Ground-state bootstrap of coupled anharmonic modes

On the whole of ℝ³, with ħ = 1, H = ½(p_x² + p_y² + p_z²) + V and
  V = 0.5x² + 2y² + y⁴ + 0.5z⁴ − 0.1xyz − 0.5xz².
Bound the ground energy E₀ on both sides.

Bounds, including derived ones, are rounded outwards (lower ones down, upper ones up). Widths, growth factors and percentages come from the printed numbers, and keep two significant digits.

The ground state is invariant under (y, z) → (−y, −z). The partial derivatives of V are
  V_x = −0.1yz − 0.5z² + x
  V_y = 4y³ − 0.1xz + 4y
  V_z = 2z³ − 0.1xy − xz
Stationarity, ⟨[H, O]⟩ = 0, gives
  O = xp_x: ⟨p_x²⟩ = −0.1⟨xyz⟩ − 0.5⟨xz²⟩ + ⟨x²⟩
  O = yp_y: ⟨p_y²⟩ = 4⟨y⁴⟩ − 0.1⟨xyz⟩ + 4⟨y²⟩
  O = zp_z: ⟨p_z²⟩ = 2⟨z⁴⟩ − 0.1⟨xyz⟩ − ⟨xz²⟩
  O = p_x: −0.1⟨yz⟩ − 0.5⟨z²⟩ + ⟨x⟩ = 0
  O = yp_z − zp_y: −4⟨y³z⟩ + 2⟨yz³⟩ − 0.1⟨xy²⟩ − ⟨xyz⟩ + 0.1⟨xz²⟩ − 4⟨yz⟩ = 0
So E₀ = ⟨ε⟩, with ε = 3y⁴ + 1.5z⁴ − 0.25xyz − 1.25xz² + x² + 4y².

Every state has ⟨O†O⟩ ≥ 0, and the ground state also has ⟨O†[H, O]⟩ ≥ 0, as O cannot lower its energy. For O = ∂_x + W, with a polynomial W, these are ⟨P⟩ ≥ 0 and ⟨N⟩ ≥ 0, where
  P = xV_x + W² − W_x, N = ½V_xx − 2WV_x + 0.5|∇W|², and likewise in the other variables.

From below:
  O = ∂_x + x − 0.1yz − 0.5z²: P₁ = 0.01y²z² + 0.1yz³ + 0.25z⁴ − 0.3xyz − 1.5xz² + 2x² − 1
  O = ∂_y + 2.2y: P₂ = 4y⁴ − 0.1xyz + 8.84y² − 2.2
  O = ∂_z + 0.9z: P₃ = 2z⁴ − 0.1xyz − xz² + 0.81z² − 0.9
  ε − 0.5P₁ − 0.5P₂ − 0.5P₃ = y⁴ − 0.005y²z² − 0.05yz³ + 0.375z⁴ − 0.42y² − 0.405z² + 2.05
This equals 1.88 + vᵀGv, where the positive pivots of G's Gaussian elimination show that it is a sum of squares:
  v = (z², yz, y², 1), G = [0.375, −0.025, −0.02, −0.2025; −0.025, 0.035, 0, 0; −0.02, 0, 1, −0.21; −0.2025, 0, −0.21, 0.17], pivots ≈ 0.38, 0.033, 1.0, 0.0061
Hence E₀ ≥ 1.88.

From above:
  O = ∂_x + x + 0.1yz + 0.1z²: N₄ = 0.02y²z² + 0.12yz³ + 0.1z⁴ + 0.8xz² − 2x² + 0.005y² + 0.02yz + 0.025z² + 1
  O = ∂_y + 2.7y: N₅ = −21.6y⁴ + 0.54xyz − 15.6y² + 5.645
  O = ∂_z + 2.2z: N₆ = −8.8z⁴ + 0.44xyz + 4.4xz² + 3z² − 0.5x + 2.42
  −ε − 0.51N₄ − 0.21N₅ − 0.23N₆ = 1.536y⁴ − 0.0102y²z² − 0.0612yz³ + 0.473z⁴ + 0.0354xyz − 0.17xz² + 0.02x² − 0.72655y² − 0.0102yz − 0.70275z² + 0.115x − 2.25205
This equals −2.64 + vᵀGv:
  v = (z², yz, y², x, 1), G = [0.473, −0.0306, −0.04, −0.085, −0.351375; −0.0306, 0.0698, 0, 0.0177, −0.0051; −0.04, 0, 1.536, 0, −0.363275; −0.085, 0.0177, 0, 0.02, 0.0575; −0.351375, −0.0051, −0.363275, 0.0575, 0.38795], pivots ≈ 0.47, 0.068, 1.5, 0.0025, 0.012
Hence E₀ ≤ 2.64.

Give weight 1 to y and z and weight 2 to x and each momentum. Both conditions, for all O up to a total weight, and stationarity, for products of two such O, form a semidefinite program in the moments. Its least and greatest ⟨H⟩ bound E₀, and its duals are checked exactly. The width between the bounds is relative to the zero-point energy, E₀ − min V ≈ 2.15.

constraints | free moments | lower | upper | width | seconds
⟨V⟩ with position moments only | 13 | −0.0001 | none | — | 0.02
weight 2, without ⟨O†[H, O]⟩ ≥ 0 | 11 | 1.89 | none | — | 0.03
weight 2 (10 operators) | 11 | 1.89 | 2.59 | 0.33 | 0.05
weight 3 (22 operators) | 34 | 2.1453 | 2.173 | 0.013 | 0.1
weight 4 (49 operators) | 68 | 2.1476046 | 2.147640 | 1.6×10⁻⁵ | 1
weight 5 (91 operators) | 146 | 2.14760720 | 2.14760732 | 5.6×10⁻⁸ | 8

Trial states give E₀ ≤ 2.1551 (Hartree product) and E₀ ≤ 2.14760725 (24 oscillator states a variable). The bootstrap's upper bound passes the first at weight 4.

With constraints left out at weight 4, each bound's distance from the opposite end of the best interval, [2.14760720, 2.14760725], grows by the factor in brackets:

restriction | lower | upper
momenta appear in no product | 2.1415 (×2300) | 2.55 (×12000)
no product of two momenta | 2.14749 (×44) | 2.14777 (×5.0)
⟨O†[H, O]⟩ ≥ 0 only to weight 3, stationarity kept | 2.1465 (×420) | 2.173 (×770)
⟨O†O⟩ only to weight 3 | 2.14705 (×210) | 2.1499 (×70)
no O of weight 4 acts on y | 2.14735 (×97) | 2.1522 (×140)

The same constraints bound other means. The further columns are uncertified.

mean of | certified at weight 4 | a loose optimum at weight 2, without ⟨O†[H, O]⟩ ≥ 0 | Hartree product state
x | [0.19135, 0.19138] | 0.28 | 0.19
x² | [0.54637, 0.54638] | 0.58 | 0.54
y² | [0.19983, 0.19988] | 0.23 | 0.20
z² | [0.38248, 0.38252] | 0.55 | 0.38
x²y² | [0.10920, 0.10924] | not fixed | 0.11
yz | [0.001170, 0.001195] | 0.0022 | 0 within 10⁻⁴
x²z² | [0.22595, 0.22598] | not fixed | 0.20
x⁴ | [0.89428, 0.89430] | not fixed | 0.86
p_x² | [0.49420, 0.49421] | 0.50 | 0.50

The covariance of x² and y² is in [−0.00002, 0.00006], which leaves its sign open. The variance of x is at least 0.509, so the dipole sum rule makes its polarizability at least 4 × 0.509² ≥ 1.036. A Gaussian with variances 0.5, 0.2 and 0.36, centred at (0.18, 0, 0), gives E₀ ≤ 2.1705, above the best upper bound by 1.1% of the zero-point energy.